Raising a lower bound a few operators at a time: two C–C σ bonds of methylcyclopropane with its C3–C4 bond stretched to 1.90 Å, with one electron added

Methylcyclopropane (C₄H₈, SMILES CC1CC1, with its heavy atoms numbered from the left), with its C3–C4 bond stretched from 1.50 to 1.90 Å. Bond lengths in Å: C2–C3 1.50. We keep 4 electrons in 4 localized RHF/cc-pVDZ orbitals, and freeze the other 28. Filled in the mean field: 1 = σ(C2–C3), 2 = σ(C3–C4). Empty: 3 = σ*(C3–C4), 4 = σ*(C2–C3).

Let a_p and b_p remove an up and a down electron from orbital p, and E_pq = a_p†a_q + b_p†b_q. Then H = Σ h_pq E_pq + ½ Σ (pq|rs) (E_pq E_rs − δ_qr E_ps) is defined by these rounded integrals, with h_pq = h_qp and (pq|rs) = (qp|rs) = (rs|pq). Any others are set to zero. That can drop small repulsion integrals, apart from their mean field, which we add to h. With that and the rounding, this H is only a model of the active space. Energies are in millihartree.
h11 = −2134, h22 = −1662, h33 = −1323, h44 = −1214, h12 = −198, h13 = −79, h14 = 78, h23 = −159, h24 = 20, h34 = 40
(11|11) = 681, (11|22) = 394, (11|33) = 410, (11|44) = 619, (22|22) = 477, (22|33) = 480, (22|44) = 389, (33|33) = 519, (33|44) = 410, (44|44) = 619
(12|12) = 26, (13|13) = 19, (14|14) = 147, (23|23) = 145, (24|24) = 16, (34|34) = 20
(11|12) = 19, (11|13) = 37, (11|14) = −7, (11|23) = 88, (11|24) = 12, (11|34) = −19, (22|12) = 29, (22|13) = 15, (22|14) = −41, (22|24) = −26, (22|34) = −17, (33|12) = 25, (33|13) = 14, (33|14) = −58, (33|24) = −25, (33|34) = −18, (44|12) = 23, (44|13) = 33, (44|14) = 16, (44|23) = 82, (44|24) = 10, (44|34) = −20
(12|13) = 17, (12|14) = 18, (12|23) = −13, (12|24) = −12, (12|34) = −13, (13|14) = 5, (13|23) = 5, (13|24) = −11, (13|34) = −15, (14|23) = −57, (14|24) = 8, (14|34) = 17, (23|24) = 5, (23|34) = −22, (24|34) = 12

Here we add one electron, and keep the same orbitals and geometry.

E₀ is the lowest energy of this finite-basis H for N↑ = 3 up and N↓ = 2 down electrons. Write u_p = a_p†a_p and d_p = b_p†b_p for the occupations. ⟨H⟩ is linear in the moments, the expectation values of normal-ordered products, which make up the reduced density matrices (RDMs). As H is real, we can take the state to be real, so that a product and its adjoint have the same moment. Minimizing ⟨H⟩ over all values of the moments that meet a chosen set of necessary conditions is a semidefinite program, and gives a lower bound (the variational 2-RDM method, or bootstrap).

The N-representability conditions that we impose are:
- Sum rules: ⟨(N↑ − 3)X⟩ = ⟨(N↓ − 2)X⟩ = 0, where X is 1, a_p†a_q or b_p†b_q.
- Box bounds: a product of occupations has a moment between 0 and 1, and any other moment is within ±0.5.
- ⟨A†A⟩ ≥ 0 for each single operator A that is a product of one or two creators or annihilators.
- The square O†O has ⟨O†O⟩ ≥ 0 for every real combination O of the operators in a chosen basis, so that their moment matrix ⟨A†B⟩ is positive semidefinite. It has a block for each way of changing N↑ and N↓: a†a (with b†b and 1), a†b, b†a, aa, ba, bb, a†a†, a†b†, b†b†, a, b, a† and b†. Complete blocks give the P (pair), Q (hole pair) and G (particle–hole) conditions.

This H is small enough to diagonalize, so we do that first. To make a trial state, we take the main kets of the exact lowest state, and optimize and round their amplitudes. This trial state, which we don't normalize, gives an upper bound. In its kets, pq creates the singlet pair a_p†b_q† + a_q†b_p†, pp creates a_p†b_p†, and a lone p creates a_p†.
ψ = 100|11 22 3⟩ + 11|11 22 4⟩ − 8|22 44 3⟩ + 4|14 22 3⟩ − 3|11 33 2⟩ − 3|14 33 2⟩ − 2|11 34 2⟩ + 2|22 33 1⟩ + |11 44 2⟩ − |11 44 3⟩ + |12 33 4⟩ − |22 34 1⟩ + |22 44 1⟩
Its energy is U ≈ −4643.199, and its correlation energy, counted from the determinant of its most occupied natural orbitals, is 16.2. The orbitals hold 1.98, 2.00, 0.99 and 0.03 electrons. By the gap we mean U minus the lower bound, and by a gain or loss a rise or fall of the lower bound. We also solve with complete blocks beforehand, and use that bound and E₀ to judge our progress and decide when to stop.

We start with these operators in the basis:
Complete blocks: a†a†, a†b†, b†b†
The bound is then −4667.99.

At each step we look for single operators or small groups that would rule out the current minimizer, and shortlist them, mainly by cheap estimates that use ψ. We try each candidate by solving again, and keep the one that raises the bound most per operator. Those that we show or work through are picked afterwards: the winner, and a sample that favours large gains and violations. Choices are made before rounding, and ties or very near ties are broken arbitrarily. Gains, losses and computed bounds follow from the rounded gaps, so a very small gain or loss shows as zero. Moments, matrix entries, weights and other diagnostics are each rounded from unrounded values, so they can disagree in the last digits, or show as zero when small. Numbers are computed in floating point unless they are called proved. Proved bounds are rounded outwards, and the windows between them come from the printed numbers, as do percentages. By the minimizer we mean the optimal moments, taken near their analytic centre if they aren't unique.

In tables, O combines the new operators, and perhaps some already in the basis, so that its square has a negative average at the minimizer.

Steps 1 to 4, showing only what we keep:
step | gap | add | O | ⟨O†O⟩ | in ψ | gain
1 | 24.79 | b4a1, b3a3, b4a4 | b4a4 + 0.8 b3a3 + 0.4 b4a1 | −0.20 | 0.007 | 4.86
2 | 19.93 | b3a4 | b4a1 + 0.9 b3a4 | −0.074 | 0.0071 | 1.57
3 | 18.36 | b4a3 | b4a3 + b3a4 | −0.087 | 0.014 | 1.18
4 | 17.18 | b4a2 | b4a2 + 0.8 b3a4 + 0.8 b4a4 | −0.077 | 0.016 | 1.17

The dual solution is a certificate: it writes ⟨H⟩ as the bound plus nonnegative terms, such as weighted squares. A term's slack is its value in ψ, so the slacks add up to the gap and show where the bound, or ψ, falls short. In a tight certificate, an operator's square can therefore have a large weight only if the operator nearly annihilates ψ. A certificate's split into squares isn't unique, so squares that we quote in different places can come from different splits. If a square averages to −v at the minimizer, forcing it up to zero should raise the bound by about kv²/2, where k is its stiffness. A new operator often gains more than that, since it allows other squares too. One extra solve gives the stiffness of every square: 1/k = gᵀ(∇²Φ)⁻¹g, where g is the gradient of that average with respect to the independent moments, and Φ = −μ Σ log det is the interior-point solver's barrier, summed over the blocks and scalar inequalities, at the central path's point with μ = gap/200.

Step 5. The gap is 16.01. We try 22 candidates, and show 10.
Slack in each block or other part of the certificate, leaving out any that rounds to zero: ba 0.5, a†b† 10.7, b†b† 4.8.
Terms with most slack, taking at most one from each block: the square of a1†b3† + 0.84 a1†b1† + 0.33 a2†b3† + 0.16 a4†b4† + … with weight 317 has 5.1; the square of b1†b2† − 0.2 b2†b3† + 0.12 b3†b4† − 0.04 b2†b4† + … with weight 388 has 3.1.
(a) The minimizer has ⟨a1†b3†b4a4⟩ = −0.042 (0.00 in ψ; coefficient 34 in ⟨H⟩, counting every term with this moment), ⟨u1d3⟩ = 0.005 and ⟨u4d4⟩ = 0.01. For O = b3a1 + 0.9 b4a4,
⟨O†O⟩ = ⟨u1d3⟩ + 0.81⟨u4d4⟩ + 1.8⟨a1†b3†b4a4⟩ = 0.005 + 0.008 − 0.076 = −0.063, against 0.011 in ψ.
Adding b3a1 would give the enlarged matrix the lowest eigenvalue −0.034, whose eigenvector's square has stiffness 1000, which suggests a gain of 0.58. It gains 0.70.
(b) The minimizer has ⟨d3⟩ = 0.017, ⟨d4⟩ = 0.02, ⟨u1d4⟩ = 0.00 and ⟨u4d3⟩ = 0.014. For O = a4†b3 − 0.9 a1†b4,
⟨O†O⟩ = [⟨d3⟩ − ⟨u4d3⟩] + 0.81[⟨d4⟩ − ⟨u1d4⟩] + 1.8⟨a1†b3†b4a4⟩ = 0.003 + 0.016 − 0.076 = −0.057, against 0.010 in ψ.
Adding a1†b4 and a4†b3 would give eigenvalue −0.035 and stiffness 950, so we expect 0.58. They gain 0.60.
(c) The minimizer has ⟨a1†b3†b4a4⟩ = −0.04 (0.00 in ψ; coefficient 34 in ⟨H⟩). For A = a1†a4, B = b4†b3, C = b3†b2 and D = b4†b1,
⟨A†A⟩ = ⟨u4⟩ − ⟨u1u4⟩ = 0.015
⟨A†B⟩ = ⟨a1†b3†b4a4⟩ = −0.042, ⟨B†B⟩ = ⟨d3⟩ − ⟨d3d4⟩ = 0.003
⟨A†C⟩ = ⟨a1†b2†b3a4⟩ = 0.10, ⟨B†C⟩ = 0, ⟨C†C⟩ = ⟨d2⟩ − ⟨d2d3⟩ = 0.98
⟨A†D⟩ = ⟨a1†b1†b4a4⟩ = −0.11, ⟨B†D⟩ = ⟨b1†b3⟩ − ⟨d4b1†b3⟩ = −0.02, ⟨C†D⟩ = −⟨b1†b3†b4b2⟩ = 0.00, ⟨D†D⟩ = ⟨d1⟩ − ⟨d1d4⟩ = 0.98
So O = A + 0.9B − 0.1C + 0.1D has ⟨O†O⟩ = −0.084, against 0.0081 in ψ.
Adding a1†a4, b3†b2, b4†b1 and b4†b3 would give eigenvalue −0.048 and stiffness 890, so we expect 1.0. They gain 3.59.
Gains from other candidates: a1†a4, a2†a4, b3†b2 and b4†b3 → 0.91; a1†a4, b4†b1 and b4†b3 → 0.81; a1†a4 and b4†b3 → 0.54; a1†b4, a2†b4 and a4†b3 → 0.86; a1†b4, a4†b1 and a4†b3 → 1.01; a3†b4 and a4†b3 → 0.13; b1a1 → 0.43.
We keep a1†a4, b3†b2, b4†b1 and b4†b3. The new certificate has b3†b2 in the square of a1†a4 + 0.1 b4†b1 − 0.08 b3†b2 + 0.04 b4†b3, with weight 457, and its cross terms with b3†b2 supply −74 of the coefficient −114 of ⟨a1†b2†b3a4⟩ in ⟨H⟩.

Step 6. The gap is 12.42. We try 39 candidates, and show 6.
The off-diagonal moments that lower the minimizer's energy most, relative to ψ, are ⟨b1†b2†b4b3⟩ = −0.10 (−0.03 in ψ; coefficient 92 in ⟨H⟩), ⟨a1†b1†b4a4⟩ = −0.095 (−0.078 in ψ; coefficient 294 in ⟨H⟩), ⟨a1†b2†b3a4⟩ = 0.08 (0.04 in ψ; coefficient −114 in ⟨H⟩) and ⟨u3a1†a4⟩ = 0.08 (0.04 in ψ; coefficient −86 in ⟨H⟩).
The minimizer has ⟨b1†b2†b4b3⟩ = −0.10 (−0.03 in ψ; coefficient 92 in ⟨H⟩). For A = b2†b3, B = a1†a4 and C = b4†b1,
⟨A†A⟩ = ⟨d3⟩ − ⟨d2d3⟩ = 0.012
⟨A†B⟩ = ⟨a1†b3†b2a4⟩ = 0.003, ⟨B†B⟩ = ⟨u4⟩ − ⟨u1u4⟩ = 0.016
⟨A†C⟩ = −⟨b1†b2†b4b3⟩ = 0.100, ⟨B†C⟩ = ⟨a1†b1†b4a4⟩ = −0.095, ⟨C†C⟩ = ⟨d1⟩ − ⟨d1d4⟩ = 0.99
So O = A − 0.8B − 0.2C has ⟨O†O⟩ = −0.013, against 0.015 in ψ.
Adding b2†b3 would give eigenvalue −0.011 and stiffness 69000, so we expect 4.2. It gains 4.63.
Other candidates:
add | lowest eigenvector of the enlarged matrix | eigenvalue −v | eigenvector's square in ψ | k | kv²/2 | gain
1 | a1†a4 + 0.1 b4†b1 − 0.08 b3†b2 − 0.08 + … | −0.0070 | 0.0041 | 230000 | 5.6 | 3.40
u3 | a1†a4 + 0.1 b4†b1 − 0.08 u3 − 0.08 b3†b2 + … | −0.0072 | 0.0041 | 230000 | 6.0 | 3.45
d2 | a1†a4 + 0.1 b4†b1 − 0.08 d2 − 0.08 b3†b2 + … | −0.0070 | 0.0041 | 220000 | 5.4 | 3.35
a2†b4, a4†b3 | 0.7 a2†b4 − 0.7 a4†b3 | −0.026 | 0.0008 | 1100 | 0.37 | 0.35
b3a2 | 0.7 b4a4 + 0.7 b3a2 + 0.2 b3a3 + 0.07 b4a1 + … | −0.018 | 0.0047 | 1200 | 0.19 | 0.33
We keep b2†b3, which moves an electron from σ*(C3–C4) to σ(C3–C4). Since b2†b3 puts an electron into the nearly full σ(C3–C4), it nearly annihilates ψ, and its square averages to only 0.0037 there. The new certificate has b2†b3 in the square of a1†a4 − 0.73 b2†b3 + 0.14 b4†b1 − 0.07 b3†b2 + …, with weight 363, and its cross terms with b2†b3 supply 75 of the coefficient 92 of ⟨b1†b2†b4b3⟩ in ⟨H⟩.

Step 7. The gap is 7.79. We try 41 candidates, and show 12.
Slack by part: a†a 1.5, ba 0.6, a†b† 4.2, b†b† 1.5.
(a) The minimizer has ⟨a2†b3†b4a4⟩ = −0.026 (0.000 in ψ; coefficient 24 in ⟨H⟩), ⟨d3⟩ = 0.011, ⟨d4⟩ = 0.009, ⟨u2d4⟩ = 0.008 and ⟨u4d3⟩ = 0.007. For O = a2†b4 − 0.9 a4†b3,
⟨O†O⟩ = [⟨d4⟩ − ⟨u2d4⟩] + 0.81[⟨d3⟩ − ⟨u4d3⟩] + 1.8⟨a2†b3†b4a4⟩ = 0.001 + 0.003 − 0.047 = −0.043, against 0.0013 in ψ.
Adding a2†b4 and a4†b3 would give eigenvalue −0.024 and stiffness 1100, so we expect 0.32. They gain 0.31.
(b) The minimizer has ⟨u3a1†a4⟩ = 0.08 (0.04 in ψ; coefficient −86 in ⟨H⟩) and ⟨a1†b2†b3a4⟩ = 0.068 (0.039 in ψ; coefficient −114 in ⟨H⟩). For A = a1†a4, B = u3, C = b4†b1 and D = b3†b2,
⟨A†A⟩ = ⟨u4⟩ − ⟨u1u4⟩ = 0.0139
⟨A†B⟩ = ⟨u3a1†a4⟩ = 0.080, ⟨B†B⟩ = ⟨u3⟩ = 0.99
⟨A†C⟩ = ⟨a1†b1†b4a4⟩ = −0.086, ⟨B†C⟩ = ⟨u3b1†b4⟩ = 0.03, ⟨C†C⟩ = ⟨d1⟩ − ⟨d1d4⟩ = 0.99
⟨A†D⟩ = ⟨a1†b2†b3a4⟩ = 0.068, ⟨B†D⟩ = ⟨u3b2†b3⟩ = −0.03, ⟨C†D⟩ = −⟨b1†b3†b4b2⟩ = 0, ⟨D†D⟩ = ⟨d2⟩ − ⟨d2d3⟩ = 0.99
So O = A − 0.1B + 0.1C − 0.07D has ⟨O†O⟩ = −0.0052, against 0.0053 in ψ.
Adding u3 would give eigenvalue −0.0077 and stiffness 20000, so we expect 0.59. It gains 1.33.
(c) The minimizer has ⟨u2d3⟩ = 0.011 and ⟨u4d4⟩ = 0.008. For O = b4a4 + 0.9 b3a2,
⟨O†O⟩ = ⟨u4d4⟩ + 0.81⟨u2d3⟩ + 1.8⟨a2†b3†b4a4⟩ = 0.008 + 0.009 − 0.047 = −0.030, against 0.0094 in ψ.
Adding b3a2 would give eigenvalue −0.018 and stiffness 1200, so we expect 0.19. It gains 0.29.
Gains from other candidates: the constant → 1.26; u1 → 1.30; u2 → 1.25; a2†a3 → 0.03; a2†a4 → 0.33; d1 → 1.28; d2 → 1.24; b3a1 → 0.00; b1a4 → 0.02.
We keep u3, which counts the up electrons in σ*(C3–C4).

Step 8. The gap is 6.46. We try 41 candidates, and show 10.
(a) The minimizer has ⟨a1†b2†b3a4⟩ = 0.056 (0.039 in ψ; coefficient −114 in ⟨H⟩), ⟨u1b2†b4⟩ = 0.032 (0.019 in ψ; coefficient 24 in ⟨H⟩), ⟨a1†b4†b3a4⟩ = −0.0003 (0.0008 in ψ; coefficient 34 in ⟨H⟩), ⟨u1d2⟩ = 0.98, ⟨u1d4⟩ = 0.0028 and ⟨u4d3⟩ = 0.0032. For O = b3a4 + 0.7 b4a1 − 0.1 b2a1,
⟨O†O⟩ = ⟨u4d3⟩ + 0.49⟨u1d4⟩ + 0.01⟨u1d2⟩ + 1.4⟨a1†b4†b3a4⟩ − 0.2⟨a1†b2†b3a4⟩ − 0.14⟨u1b2†b4⟩ = 0.00320 + 0.00137 + 0.00980 − 0.00042 − 0.01120 − 0.00448 = −0.00173, against 0.0046 in ψ.
Adding b2a1 would give eigenvalue −0.0036 and stiffness 52000, so we expect 0.34. It gains 0.34.
(b) The minimizer has ⟨b1†b2†b4b3⟩ = −0.09 (−0.03 in ψ; coefficient 92 in ⟨H⟩). For A = b1†b4, B = a1†a4, C = b3†b2 and D = u3,
⟨A†A⟩ = ⟨d4⟩ − ⟨d1d4⟩ = 0.0106
⟨A†B⟩ = ⟨a1†b4†b1a4⟩ = 0.0018, ⟨B†B⟩ = ⟨u4⟩ − ⟨u1u4⟩ = 0.0115
⟨A†C⟩ = −⟨b1†b2†b4b3⟩ = 0.094, ⟨B†C⟩ = ⟨a1†b2†b3a4⟩ = 0.056, ⟨C†C⟩ = ⟨d2⟩ − ⟨d2d3⟩ = 0.99
⟨A†D⟩ = ⟨u3b1†b4⟩ = 0.047, ⟨B†D⟩ = ⟨u3a1†a4⟩ = 0.040, ⟨C†D⟩ = ⟨u3b2†b3⟩ = 0.04, ⟨D†D⟩ = ⟨u3⟩ = 0.98
So O = A + 0.5B − 0.1C − 0.06D has ⟨O†O⟩ = −0.0033, against 0.012 in ψ.
Adding b1†b4 would give eigenvalue −0.0053 and stiffness 64000, so we expect 0.90. It gains 1.82.
Gains from other candidates: a2†a4 → 0.51; a3†a1 → 0.38; a1†b3 and a4†b2 → 0.12; a2†b4 and a4†b3 → 0.28; b3a1 → 0.02; b3a2 → 0.33; b2a3 → 0.04; b1a4 → 0.06.
We keep b1†b4, which moves an electron from σ*(C2–C3) to σ(C2–C3). Since b1†b4 puts an electron into the nearly full σ(C2–C3), it nearly annihilates ψ, and its square averages to only 0.010 there. The new certificate has b1†b4 in the square of a1†a4 + 0.38 b1†b4 − 0.28 b2†b3 − 0.06 b3†b2 + …, with weight 720, and its cross terms with b1†b4 supply 35 of the coefficient 92 of ⟨b1†b2†b4b3⟩ in ⟨H⟩.

Step 9. The gap is 4.64. We try 41 candidates, and show 7.
Terms with most slack: the square of a1†a4 + 0.38 b1†b4 − 0.28 b2†b3 + 0.11 b4†b1 + … with weight 720 has 2.0; the square of a2†b3† + 0.57 a3†b1† + 0.43 a2†b2† + 0.42 a1†b1† + … with weight 219 has 1.0; the square of b4a1 + 0.84 b4a4 + 0.43 b3a4 + 0.36 b4a2 + … with weight 83 has 0.41.
(a) The minimizer has ⟨b1†b2†b4b3⟩ = −0.07 (−0.03 in ψ; coefficient 92 in ⟨H⟩). For A = b1†b4, B = a4†a1, C = b3†b2 and D = u3,
⟨A†A⟩ = ⟨d4⟩ − ⟨d1d4⟩ = 0.0106
⟨A†B⟩ = ⟨a1†b1†b4a4⟩ = −0.083, ⟨B†B⟩ = ⟨u1⟩ − ⟨u1u4⟩ = 0.97
⟨A†C⟩ = −⟨b1†b2†b4b3⟩ = 0.071, ⟨B†C⟩ = ⟨a1†b3†b2a4⟩ = 0.00, ⟨C†C⟩ = ⟨d2⟩ − ⟨d2d3⟩ = 0.99
⟨A†D⟩ = ⟨u3b1†b4⟩ = 0.044, ⟨B†D⟩ = ⟨u3a1†a4⟩ = 0.04, ⟨C†D⟩ = ⟨u3b2†b3⟩ = 0.04, ⟨D†D⟩ = ⟨u3⟩ = 0.99
So O = A + 0.1B − 0.07C − 0.05D has ⟨O†O⟩ = −0.0034, against 0.0023 in ψ.
Adding a4†a1 would give eigenvalue −0.0049 and stiffness 94000, so we expect 1.1. It gains 1.78.
(b) The minimizer has ⟨a2†b3†b4a4⟩ = −0.026 (0.000 in ψ; coefficient 24 in ⟨H⟩), ⟨d3⟩ = 0.008, ⟨d4⟩ = 0.012, ⟨u2d4⟩ = 0.011 and ⟨u4d3⟩ = 0.003. For O = a2†b4 − 0.9 a4†b3,
⟨O†O⟩ = [⟨d4⟩ − ⟨u2d4⟩] + 0.81[⟨d3⟩ − ⟨u4d3⟩] + 1.8⟨a2†b3†b4a4⟩ = 0.001 + 0.004 − 0.047 = −0.042, against 0.0013 in ψ.
Adding a2†b4 and a4†b3 would give eigenvalue −0.024 and stiffness 1100, so we expect 0.32. They gain 0.30.
Gains from other candidates: a2†a1 → 0.09; a2†a4 → 0.52; a3†a1 → 1.54; a1†b4, a2†b4 and a3†b3 → 0.17; b3a2 → 0.33.
We keep a4†a1, which moves an electron from σ(C2–C3) to σ*(C2–C3). To see why b1†b4 and a4†a1 go together, note that b1†b4|22 44 3⟩ = a4†a1|11 22 3⟩. These kets have amplitudes −8 and 100 in ψ, so they cancel in b1†b4 + 0.08 a4†a1. Its square averages to 0.0034 in ψ, against 0.010 for b1†b4 alone. The new certificate has a4†a1 in the square of a1†a4 + 0.7 b1†b4 − 0.21 b2†b3 + 0.07 a4†a1 + …, with weight 535, and its cross terms with a4†a1 supply 49 of the coefficient 294 of ⟨a1†b1†b4a4⟩ in ⟨H⟩.

Step 10. The gap is 2.864. We try 40 candidates, and show 7.
Slack by part: a†a 0.44, ba 0.53, a†b† 1.67, b†b† 0.22.
Off the diagonal, the energy is lowered most by ⟨b1†b2†b4b3⟩ = −0.050 (−0.029 in ψ; coefficient 92 in ⟨H⟩), ⟨b2†b3⟩ = 0.040 (0.034 in ψ; coefficient −318 in ⟨H⟩), ⟨a3†b1†b4a4⟩ = −0.034 (−0.010 in ψ; coefficient 34 in ⟨H⟩) and ⟨b1†b4⟩ = 0.040 (0.045 in ψ; coefficient 156 in ⟨H⟩).
add | eigenvector | −v | in ψ | k | kv²/2 | gain
u2 | 0.7 b1†b4 + 0.4 a1†a4 − 0.4 b2†b3 + 0.2 u2 + … | −0.00091 | 0.00058 | 300000 | 0.12 | 0.322
a2†a4 | 0.7 a2†a4 + 0.7 b4†b3 + 0.04 a1†a4 − 0.04 b2†b3 + … | −0.026 | 0.0015 | 1100 | 0.37 | 0.521
d1 | 0.6 b2†b3 − 0.6 b1†b4 − 0.5 a1†a4 − 0.2 d1 + … | −0.00060 | 0.0011 | 160000 | 0.029 | 0.126
a2†b4, a3†b3 | 0.7 a2†b4 + 0.7 a3†b3 | −0.0019 | 0.00008 | 53000 | 0.10 | 0.106
a2†b4, a4†b3 | 0.7 a2†b4 − 0.7 a4†b3 | −0.026 | 0.0008 | 1100 | 0.37 | 0.336
b1a1 | 0.8 b4a4 + 0.5 b3a4 + 0.2 b4a2 + 0.06 b1a1 + … | −0.0021 | 0.0019 | 50000 | 0.11 | 0.258
b3a2 | 0.7 b4a4 + 0.7 b3a2 + 0.1 b4a1 + 0.07 b3a3 + … | −0.022 | 0.0045 | 1200 | 0.29 | 0.344
We keep a2†a4, which moves an electron from σ*(C2–C3) to σ(C3–C4).

Step 11. The gap is 2.343. We try 40 candidates.
As a check, we then solve for each operator not yet in block a†a, with these gains: the constant → 0.309; u1 → 0.088; a1†a2 → 0.001; a1†a3 → 0.231; a2†a1 → 0.030; u2 → 0.303; a2†a3 → 0.039; a3†a1 → 0.066; a3†a2 → 0.003; a3†a4 → 0.264; a4†a2 → 0.002; a4†a3 → 0.308; u4 → 0.378; d1 → 0.110; b1†b2 → 0.012; b1†b3 → 0.041; b2†b1 → 0.037; d2 → 0.188; b2†b4 → 0.013; b3†b1 → 0.041; d3 → 0.207; b3†b4 → 0.033; b4†b2 → 0.021; d4 → 0.279.
And for each not yet in block ba: b1a1 → 0.329; b2a1 → 0.154; b3a1 → 0.225; b1a2 → 0.031; b2a2 → 0.012; b3a2 → 0.019; b1a3 → 0.091; b2a3 → 0.027; b1a4 → 0.088; b2a4 → 0.024.
The best of these is also the best of our candidates. We keep u4, which counts the up electrons in σ*(C2–C3).

Step 12. The gap is 1.965. We try 39 candidates, and show 8.
Slack by part: a†a 0.26, ba 0.57, a†b† 0.93, b†b† 0.21.
Terms with most slack: the square of b4a4 + 0.72 b4a1 + 0.38 b3a4 + 0.31 b4a2 + … with weight 96 has 0.5; the square of a2†b2† + 0.71 a3†b1† + 0.51 a4†b2† + 0.47 a3†b2† + … with weight 184 has 0.36.
(a) The minimizer has ⟨d4a2†a4⟩ = −0.0029 (−0.0002 in ψ; coefficient 20 in ⟨H⟩), ⟨a1†b1†b3a4⟩ = −0.014 (0.000 in ψ; coefficient 10 in ⟨H⟩), ⟨u4d4⟩ = 0.0056 (0.0065 in ψ), ⟨u1d1⟩ = 0.99, ⟨u2d4⟩ = 0.012, ⟨u4d3⟩ = 0.005, ⟨u4b3†b4⟩ = −0.0006, ⟨a1†b1†b4a2⟩ = 0.001, ⟨a1†b1†b4a4⟩ = −0.0794 and ⟨a2†b4†b3a4⟩ = −0.0027. For O = b4a4 + 0.4 b3a4 + 0.3 b4a2 + 0.1 b1a1,
⟨O†O⟩ = ⟨u4d4⟩ + 0.16⟨u4d3⟩ + 0.09⟨u2d4⟩ + 0.01⟨u1d1⟩ + 0.8⟨u4b3†b4⟩ + 0.6⟨d4a2†a4⟩ + 0.2⟨a1†b1†b4a4⟩ + 0.24⟨a2†b4†b3a4⟩ + 0.08⟨a1†b1†b3a4⟩ + 0.06⟨a1†b1†b4a2⟩ = 0.0174 (diagonal) − 0.0198 (cross terms) = −0.0024, against 0.0018 in ψ.
Adding b1a1 would give eigenvalue −0.0028 and stiffness 50000, so we expect 0.20. It gains 0.362.
(b) The minimizer has ⟨d3a2†a4⟩ = 0.0023 (−0.0002 in ψ; coefficient −50 in ⟨H⟩) and ⟨u2u4⟩ = 0.0229 (0.0218 in ψ). For A = a2†a4, B = d3 and C = b4†b3,
⟨A†A⟩ = ⟨u4⟩ − ⟨u2u4⟩ = 0.00047
⟨A†B⟩ = ⟨d3a2†a4⟩ = 0.0023, ⟨B†B⟩ = ⟨d3⟩ = 0.0062
⟨A†C⟩ = ⟨a2†b3†b4a4⟩ = −0.0011, ⟨B†C⟩ = 0, ⟨C†C⟩ = ⟨d3⟩ − ⟨d3d4⟩ = 0.0037
So O = A − 0.3B + 0.3C has ⟨O†O⟩ = −0.00068, against 0.00083 in ψ.
Adding d3 would give eigenvalue −0.0025 and stiffness 53000, so we expect 0.17. It gains 0.287.
Gains from other candidates: b1†b3 → 0.030; b2†b1 → 0.056; a1†b3 and a4†b3 → 0.102; a1†b4, a3†b3 and a4†b4 → 0.109; b2a1 → 0.141; b3a1 → 0.241.
We keep b1a1, which takes a pair from σ(C2–C3). Note that b4a4|22 44 3⟩ = b1a1|11 22 3⟩. These kets have amplitudes −8 and 100 in ψ, so they cancel in b4a4 + 0.08 b1a1. Its square averages to 0.00038 in ψ, against 0.0065 for b4a4 alone. The new certificate has b1a1 in the square of b4a4 + 0.42 b4a1 + 0.21 b3a4 + 0.06 b1a1 + …, with weight 185, and its cross terms with b1a1 supply 4.5 of the coefficient 10 of ⟨a1†b1†b3a4⟩ in ⟨H⟩.

Step 13. The gap is 1.603. We try 38 candidates, and show 9.
(a) The minimizer has ⟨a3†b4†b3a4⟩ = −0.0056 (0.001 in ψ; coefficient 40 in ⟨H⟩), ⟨d3a1†a4⟩ = 0.0035 (0.0012 in ψ; coefficient −116 in ⟨H⟩), ⟨u1d3⟩ = 0.0038, ⟨u3d4⟩ = 0.011, ⟨u4d3⟩ = 0.0036 and ⟨a1†b3†b4a3⟩ = 0.0019. For O = b3a4 − 0.8 b3a1 + 0.5 b4a3,
⟨O†O⟩ = ⟨u4d3⟩ + 0.64⟨u1d3⟩ + 0.25⟨u3d4⟩ − 1.6⟨d3a1†a4⟩ + ⟨a3†b4†b3a4⟩ − 0.8⟨a1†b3†b4a3⟩ = 0.0036 + 0.0024 + 0.0028 − 0.0056 − 0.0056 − 0.0015 = −0.0039, against 0.0048 in ψ.
Adding b3a1 would give eigenvalue −0.0026 and stiffness 57000, so we expect 0.19. It gains 0.133.
(b) The minimizer has ⟨d3a1†a4⟩ = 0.0035 (0.0012 in ψ; coefficient −116 in ⟨H⟩). For A = a1†a4, B = d3, C = b4†b1 and D = u3,
⟨A†A⟩ = ⟨u4⟩ − ⟨u1u4⟩ = 0.00936
⟨A†B⟩ = ⟨d3a1†a4⟩ = 0.00355, ⟨B†B⟩ = ⟨d3⟩ = 0.00580
⟨A†C⟩ = ⟨a1†b1†b4a4⟩ = −0.0766, ⟨B†C⟩ = ⟨d3b1†b4⟩ = 0.0023, ⟨C†C⟩ = ⟨d1⟩ − ⟨d1d4⟩ = 0.988
⟨A†D⟩ = ⟨u3a1†a4⟩ = 0.0368, ⟨B†D⟩ = ⟨u3d3⟩ = 0.0046, ⟨C†D⟩ = ⟨u3b1†b4⟩ = 0.050, ⟨D†D⟩ = ⟨u3⟩ = 0.99
So O = A − 0.6B + 0.08C − 0.04D has ⟨O†O⟩ = −0.00042, against 0.0018 in ψ.
Adding d3 would give eigenvalue −0.0014 and stiffness 100000, so we expect 0.10. It gains 0.200.
Gains from other candidates: a3†a4 → 0.192; d1 → 0.023; b4†b2 → 0.023; d4 → 0.115; b2a1 → 0.133; b1a3 → 0.096; b2a4 → 0.026.
We keep d3, which counts the down electrons in σ*(C3–C4).

Step 14. The gap is 1.403. We try 37 candidates, and show 10.
Terms with most slack: the square of a2†b2† + 0.61 a3†b1† + 0.53 a3†b2† + 0.36 a2†b1† + … with weight 282 has 0.27; the square of b4a4 + 0.68 b3a4 + 0.37 b4a3 + 0.29 b4a1 + … with weight 60 has 0.23; the square of a1†a4 + 0.67 b1†b4 − 0.26 b2†b3 + 0.19 a2†a4 + … with weight 615 has 0.19.
Off the diagonal, the energy is lowered most by ⟨b1†b2†b4b3⟩ = −0.039 (−0.029 in ψ; coefficient 92 in ⟨H⟩), ⟨b2†b3⟩ = 0.0365 (0.0343 in ψ; coefficient −318 in ⟨H⟩) and ⟨d2a2†a4⟩ = 0.009 (0.000 in ψ; coefficient −52 in ⟨H⟩).
add | eigenvector | −v | in ψ | k | kv²/2 | gain
a1†a3 | 0.6 a2†a4 + 0.5 a1†a4 + 0.4 b1†b4 − 0.2 a1†a3 + … | −0.00022 | 0.00048 | 370000 | 0.009 | 0.080
a3†a4 | 0.7 a3†a4 + 0.6 a1†a4 + 0.3 b1†b4 − 0.3 b2†b3 + … | −0.0020 | 0.00032 | 66000 | 0.13 | 0.145
a3†a4, b2†b4, b3†b4 | 0.7 a3†a4 + 0.4 b3†b4 + 0.4 a1†a4 + 0.3 b2†b4 + … | −0.0047 | 0.0021 | 33000 | 0.36 | 0.345
a3†a4, b3†b1, b3†b4 | 0.7 a3†a4 + 0.5 b3†b4 + 0.4 a2†a4 + 0.3 a1†a4 + … | −0.0057 | 0.0022 | 34000 | 0.55 | 0.322
a3†a4, b3†b4 | 0.7 a3†a4 + 0.4 a1†a4 + 0.4 b3†b4 + 0.3 a2†a4 + … | −0.0042 | 0.0024 | 34000 | 0.30 | 0.235
d4 | 0.7 a1†a4 + 0.5 a2†a4 − 0.4 b2†b3 + 0.2 d4 + … | −0.00018 | 0.00037 | 360000 | 0.006 | 0.030
b1a2 | 0.8 b3a4 + 0.4 b4a3 + 0.4 b4a2 − 0.03 b1a2 + … | −0.00076 | 0.0045 | 60000 | 0.017 | 0.033
b1a3 | 0.7 b3a4 + 0.5 b4a3 − 0.4 b4a4 − 0.05 b1a3 + … | −0.0022 | 0.0032 | 41000 | 0.10 | 0.068
b2a3 | 0.7 b3a4 − 0.5 b4a4 + 0.4 b4a3 − 0.04 b2a3 + … | −0.0010 | 0.0032 | 32000 | 0.016 | 0.023
b1a4 | 0.7 b3a4 + 0.4 b4a3 − 0.3 b1a4 − 0.3 b4a4 + … | −0.0016 | 0.0031 | 65000 | 0.083 | 0.052
We keep a3†a4, which moves an electron from σ*(C2–C3) to σ*(C3–C4). Note that a3†a4|11 22 4⟩ = u3|11 22 3⟩. These kets have amplitudes 11 and 100 in ψ, so they cancel in a3†a4 − 0.11 u3. Its square averages to 0.00092 in ψ, against 0.012 for a3†a4 alone. The new certificate has a3†a4 in the square of a1†a4 − 0.83 a2†a4 + 0.76 a3†a4 − 0.12 u3 + 0.11 b4†b1 + …, with weight 65, and its cross terms with a3†a4 supply 11 of the coefficient 34 of ⟨a3†b1†b4a4⟩ in ⟨H⟩.

Step 15. The gap is 1.258. We try 35 candidates, and show 10.
Slack by part: a†a 0.24, ba 0.23, a†b† 0.62, b†b† 0.17.
(a) The minimizer has ⟨a2†b4†b3a4⟩ = −0.0029 (0.0005 in ψ; coefficient 24 in ⟨H⟩). For A = a2†a4, B = b3†b4, C = b3†b1 and D = b4†b2,
⟨A†A⟩ = ⟨u4⟩ − ⟨u2u4⟩ = 0.0005
⟨A†B⟩ = ⟨a2†b4†b3a4⟩ = −0.0029, ⟨B†B⟩ = ⟨d4⟩ − ⟨d3d4⟩ = 0.0094
⟨A†C⟩ = ⟨a2†b1†b3a4⟩ = 0.016, ⟨B†C⟩ = ⟨b1†b4⟩ − ⟨d3b1†b4⟩ = 0.047, ⟨C†C⟩ = ⟨d1⟩ − ⟨d1d3⟩ = 0.99
⟨A†D⟩ = ⟨a2†b2†b4a4⟩ = −0.021, ⟨B†D⟩ = 0, ⟨C†D⟩ = −⟨b1†b4†b3b2⟩ = 0.00, ⟨D†D⟩ = ⟨d2⟩ − ⟨d2d4⟩ = 0.99
So O = A + 0.4B − 0.04C + 0.02D has ⟨O†O⟩ = −0.0020, against 0.0015 in ψ.
Adding b3†b1, b3†b4 and b4†b2 would give eigenvalue −0.0053 and stiffness 21000, so we expect 0.29. They gain 0.315, and separately they gain 0.011, 0.090 and 0.015.
(b) The minimizer has ⟨a2†b4†b3a4⟩ = −0.0029 (0.0005 in ψ; coefficient 24 in ⟨H⟩). For A = a2†a4, B = b3†b4 and C = b3†b1,
⟨A†A⟩ = ⟨u4⟩ − ⟨u2u4⟩ = 0.0005
⟨A†B⟩ = ⟨a2†b4†b3a4⟩ = −0.0029, ⟨B†B⟩ = ⟨d4⟩ − ⟨d3d4⟩ = 0.009
⟨A†C⟩ = ⟨a2†b1†b3a4⟩ = 0.016, ⟨B†C⟩ = ⟨b1†b4⟩ − ⟨d3b1†b4⟩ = 0.047, ⟨C†C⟩ = ⟨d1⟩ − ⟨d1d3⟩ = 0.99
So O = A + 0.4B − 0.04C has ⟨O†O⟩ = −0.0016, against 0.0015 in ψ.
Adding b3†b1 and b3†b4 would give eigenvalue −0.0048 and stiffness 22000, so we expect 0.25. They gain 0.177, and separately they gain 0.011 and 0.090.
Gains from other candidates: d2 → 0.026; b3†b4 → 0.090; d4 → 0.044; b2a1 → 0.072; b2a1, b1a2 and b1a3 → 0.149; b3a1 → 0.041; b1a2 → 0.026; b2a3 → 0.015.
We keep b3†b1, b3†b4 and b4†b2.

Step 16. The gap is 0.943. We try 33 candidates, and show 6.
Terms with most slack: the square of a1†a4 + 0.71 b1†b4 + 0.28 a2†a4 − 0.25 b2†b3 + … with weight 577 has 0.21; the square of b2†b3† + 0.88 b1†b4† + 0.06 b1†b3† + 0.05 b2†b4† + … with weight 156 has 0.16; the square of a4†b2† + 0.89 a3†b2† + 0.75 a4†b1† + 0.72 a1†b1† + … with weight 120 has 0.13.
Off the diagonal, the energy is lowered most by ⟨b2†b3⟩ = 0.0370 (0.0343 in ψ; coefficient −318 in ⟨H⟩), ⟨b1†b2†b4b3⟩ = −0.038 (−0.029 in ψ; coefficient 92 in ⟨H⟩) and ⟨d2a2†a4⟩ = 0.007 (0.000 in ψ; coefficient −52 in ⟨H⟩).
add | eigenvector | −v | in ψ | k | kv²/2 | gain
a3†a2, b1†b3, b2†b4 | 0.6 b2†b4 − 0.6 b1†b3 + 0.5 a1†a4 + 0.2 b1†b4 + … | −0.0017 | 0.00037 | 91000 | 0.13 | 0.243
b1†b3 | 0.7 b1†b3 − 0.5 a1†a4 + 0.2 a2†a4 + 0.2 a3†a4 + … | −0.0011 | 0.00040 | 90000 | 0.054 | 0.081
b2†b4 | 0.8 b2†b4 + 0.4 a1†a4 + 0.3 a3†a4 + 0.2 a2†a4 + … | −0.0011 | 0.00043 | 160000 | 0.10 | 0.130
a1†b2, a1†b3, a4†b3 | 0.8 a1†b3 + 0.6 a4†b3 − 0.2 a1†b2 | −0.00056 | 0.00016 | 150000 | 0.024 | 0.026
a2†b4, a4†b2 | a2†b4 − 0.017 a4†b2 | −0.00022 | 0.000045 | 890000 | 0.022 | 0.024
b2a1, b2a2, b2a3 | 0.9 b4a4 + 0.3 b3a4 + 0.2 b4a1 − 0.1 b3a3 + … | −0.00068 | 0.00028 | 410000 | 0.095 | 0.098
We keep b2†b4, which moves an electron from σ*(C2–C3) to σ(C3–C4).

Step 17. The gap is 0.813. We try 31 candidates, and show 9.
Slack by part: a†a 0.38, ba 0.05, a†b† 0.25, b†b† 0.13.
add | eigenvector | −v | in ψ | k | kv²/2 | gain
a3†a2 | 0.9 b2†b4 + 0.2 a1†a4 − 0.1 b2†b3 − 0.1 a3†a2 + … | −0.00019 | 0.00027 | 1400000 | 0.025 | 0.037
a4†a3 | 0.8 a3†a4 − 0.6 b2†b4 + 0.2 a1†a4 − 0.023 a4†a3 + … | −0.00014 | 0.00027 | 780000 | 0.008 | 0.016
b1†b3 | 0.7 b1†b3 − 0.5 a1†a4 − 0.3 b2†b4 + 0.3 a2†a4 + … | −0.00070 | 0.00042 | 110000 | 0.027 | 0.067
b2†b1 | 0.6 a3†a4 − 0.6 b2†b1 + 0.3 b3†b4 + 0.2 a1†a4 + … | −0.00049 | 0.00026 | 230000 | 0.028 | 0.031
d2 | 0.6 a3†a4 − 0.5 b2†b4 + 0.4 b1†b4 − 0.2 d2 + … | −0.00017 | 0.00023 | 730000 | 0.011 | 0.030
d4 | 0.6 a1†a4 + 0.5 a3†a4 + 0.3 b1†b4 + 0.2 d4 + … | −0.00020 | 0.00028 | 650000 | 0.013 | 0.051
b2a1 | b4a4 + 0.2 b4a1 + 0.2 b3a4 − 0.015 b2a1 + … | −0.00011 | 0.00034 | 800000 | 0.005 | 0.009
b2a2 | b4a4 + 0.1 b4a1 + 0.07 b1a1 + 0.015 b2a2 + … | −0.00021 | 0.00034 | 1500000 | 0.033 | 0.026
b2a2, b1a3 | b4a4 + 0.2 b3a3 − 0.08 b3a4 + 0.07 b1a1 + … | −0.00046 | 0.00024 | 430000 | 0.045 | 0.050
We keep b1†b3, which moves an electron from σ*(C3–C4) to σ(C2–C3). Note that b1†b3|14 33 2⟩ = b4†b2|11 22 3⟩. These kets have amplitudes −3 and 100 in ψ, so they cancel in b1†b3 + 0.03 b4†b2. Its square averages to 0.00060 in ψ, against 0.0015 for b1†b3 alone. The new certificate has b1†b3 in the square of a2†a4 + 0.89 b1†b3 − 0.86 b2†b4 + 0.26 b1†b4 + …, with weight 74, and its cross terms with b1†b3 supply 34 of the coefficient 80 of ⟨b3†b4⟩ in ⟨H⟩.

Step 18. The gap is 0.746. We try 30 candidates.
As a check, we then solve for each operator not yet in block a†a, with these gains: the constant → 0.020; u1 → 0.022; a1†a2 → 0.019; a1†a3 → 0.049; a2†a1 → 0.040; u2 → 0.015; a2†a3 → 0.011; a3†a1 → 0.030; a3†a2 → 0.046; a4†a2 → 0.049; a4†a3 → 0.031; d1 → 0.030; b1†b2 → 0.010; b2†b1 → 0.029; d2 → 0.035; d4 → 0.056.
And for each not yet in block ba: b2a1 → 0.003; b3a1 → 0.000; b1a2 → 0.000; b2a2 → 0.021; b3a2 → 0.005; b1a3 → 0.020; b2a3 → 0.025; b1a4 → 0.007; b2a4 → 0.008.
The best of these is also the best of our candidates. We keep d4, which counts the down electrons in σ*(C2–C3). The new certificate has d4 in the square of a1†a4 + 0.74 b1†b4 + 0.61 a2†a4 + 0.13 d4 + …, with weight 286.

Step 19. The gap is 0.690. We try 29 candidates, and show 10.
Terms with most slack: the square of a1†a4 + 0.62 b1†b4 − 0.26 b2†b3 + 0.19 a2†a4 + … with weight 604 has 0.19; the square of a1†b1† − 0.95 a2†b2† + 0.64 a2†b3† − 0.48 a2†b1† + … with weight 193 has 0.11.
add | eigenvector | −v | in ψ | k | kv²/2 | gain
a1†a3 | 0.8 a1†a4 + 0.3 b2†b4 − 0.3 b1†b3 − 0.1 a1†a3 + … | −0.000087 | 0.00023 | 6100000 | 0.023 | 0.046
a3†a1 | 0.8 a3†a4 − 0.4 a3†a1 + 0.3 b1†b3 + 0.2 b3†b4 + … | −0.00013 | 0.00030 | 1200000 | 0.010 | 0.018
a3†a2 | 0.8 b2†b4 − 0.6 b1†b3 + 0.2 a1†a4 − 0.1 a3†a2 + … | −0.00025 | 0.00016 | 1300000 | 0.041 | 0.044
a4†a2 | 0.8 b2†b4 − 0.6 b1†b3 + 0.2 a1†a4 + 0.018 a4†a2 + … | −0.00029 | 0.00017 | 1200000 | 0.050 | 0.048
b2†b1 | 0.6 a3†a4 − 0.6 b2†b1 + 0.4 b3†b4 + 0.2 a1†a4 + … | −0.00048 | 0.00022 | 260000 | 0.030 | 0.035
a1†b4, a4†b1 | a1†b4 − 0.08 a4†b1 | −0.00049 | 0.000010 | 240000 | 0.029 | 0.029
b2a2, b1a3 | b4a4 + 0.2 b3a3 − 0.1 b4a3 − 0.09 b4a1 + … | −0.00053 | 0.00020 | 520000 | 0.073 | 0.059
b2a2, b2a3, b1a4 | b4a4 + 0.1 b1a4 − 0.1 b4a3 − 0.1 b4a1 + … | −0.00061 | 0.00015 | 460000 | 0.086 | 0.070
b1a3 | b4a4 + 0.2 b3a3 − 0.1 b4a3 + 0.023 b1a3 + … | −0.00032 | 0.00025 | 610000 | 0.031 | 0.032
b2a3 | b4a4 − 0.08 b3a3 + 0.08 b1a1 + 0.019 b2a3 + … | −0.00022 | 0.00031 | 690000 | 0.017 | 0.020
We keep a4†a2, which moves an electron from σ(C3–C4) to σ*(C2–C3).

With 26 operators added, the bound is −4643.841 and the gap is 0.642. We stop here, because little is left to gain in this way.

To judge what completing one block would gain, we can add up kv²/2 over the negative eigenvectors that it would have at the last minimizer:
block | lowest eigenvalue | Σ kv²/2 | gain
a†a | −0.00059 | 0.11 | 0.196
a†b | −0.00079 | 0.11 | 0.197
b†a | 0 | 0 | 0.000
aa | 0.0010 | 0 | 0.000
ba | −0.00084 | 0.10 | 0.104
bb | 0 | 0 | 0.000
Completing every block, which gives all of P, Q and G, would leave a gap of 0.341. Adding the T1 and T2 conditions as well, ⟨O†O + OO†⟩ ≥ 0 for every cubic O, would leave 0.273.

Call an orbital full if it holds over 1.5 electrons in ψ, empty if under 0.5, and otherwise half-full. This is what the bound loses when a whole class of operators is taken out of the basis, leaving aside the constant and any linear operators:
takes electrons from | puts them into | operators | loss
empty | full | 4 | 10.61
half-full | half-full | 2 | 2.94
empty | half-full | 2 | 0.472
full | empty | 4 | 8.64
empty | empty | 2 | 0.451
half-full | full | 2 | 1.300
full | half-full | 2 | 3.95
half-full | empty | 1 | 0.716
full, full | – | 1 | 0.103
empty, full | – | 2 | 0.004
half-full, half-full | – | 1 | 0.003
empty, half-full | – | 2 | 0.002
empty, empty | – | 1 | 0.103
– | full, full | 6 | 908
– | full, half-full | 8 | 741
– | empty, full | 8 | 404
– | empty, half-full | 4 | 159.4
– | half-full, half-full | 1 | 159.3
– | empty, empty | 1 | 3.06

The sum-of-squares certificate for the conditions that we chose, rounded to rational numbers and verified in exact arithmetic, proves E₀ ≥ −4643.841. These are some of its main squares:
weight | operator | slack
631 | a1†b1† + 0.23 a1†b2† + 0.09 a1†b4† + 0.08 a4†b4† + … | 0.04
606 | a1†a4 + 0.7 b1†b4 − 0.25 b2†b3 + 0.17 a2†a4 + … | 0.19
501 | a4†b1† − 0.56 a1†b4† + 0.3 a4†b2† − 0.13 a2†b3† + … | 0.02
385 | a3†b2† + 0.39 a3†b1† + 0.32 a2†b3† − 0.21 a3†b3† + … | 0.04
139 | b2†b4† − 0.5 b1†b3† − 0.38 b1†b4† + 0.11 b1†b2† + … | 0.01
125 | b4a4 + 0.08 b1a1 + 0.06 b3a3 − 0.06 b4a1 + … | 0.05
Note that a1†b1†|22 44 3⟩ = a4†b4†|11 22 3⟩. These kets have amplitudes −8 and 100 in ψ, so they cancel in a1†b1† + 0.08 a4†b4†. Its square averages to 0.000008 in ψ, against 0.0062 for a1†b1† alone.

With the trial state, we have proved −4643.841 ≤ E₀ ≤ −4643.198, a window of 0.643, or 4.0% of ψ's correlation energy. Our earlier diagonalization gave E₀ ≈ −4643.472, so the lower bound is off by 0.369 and the upper by 0.274.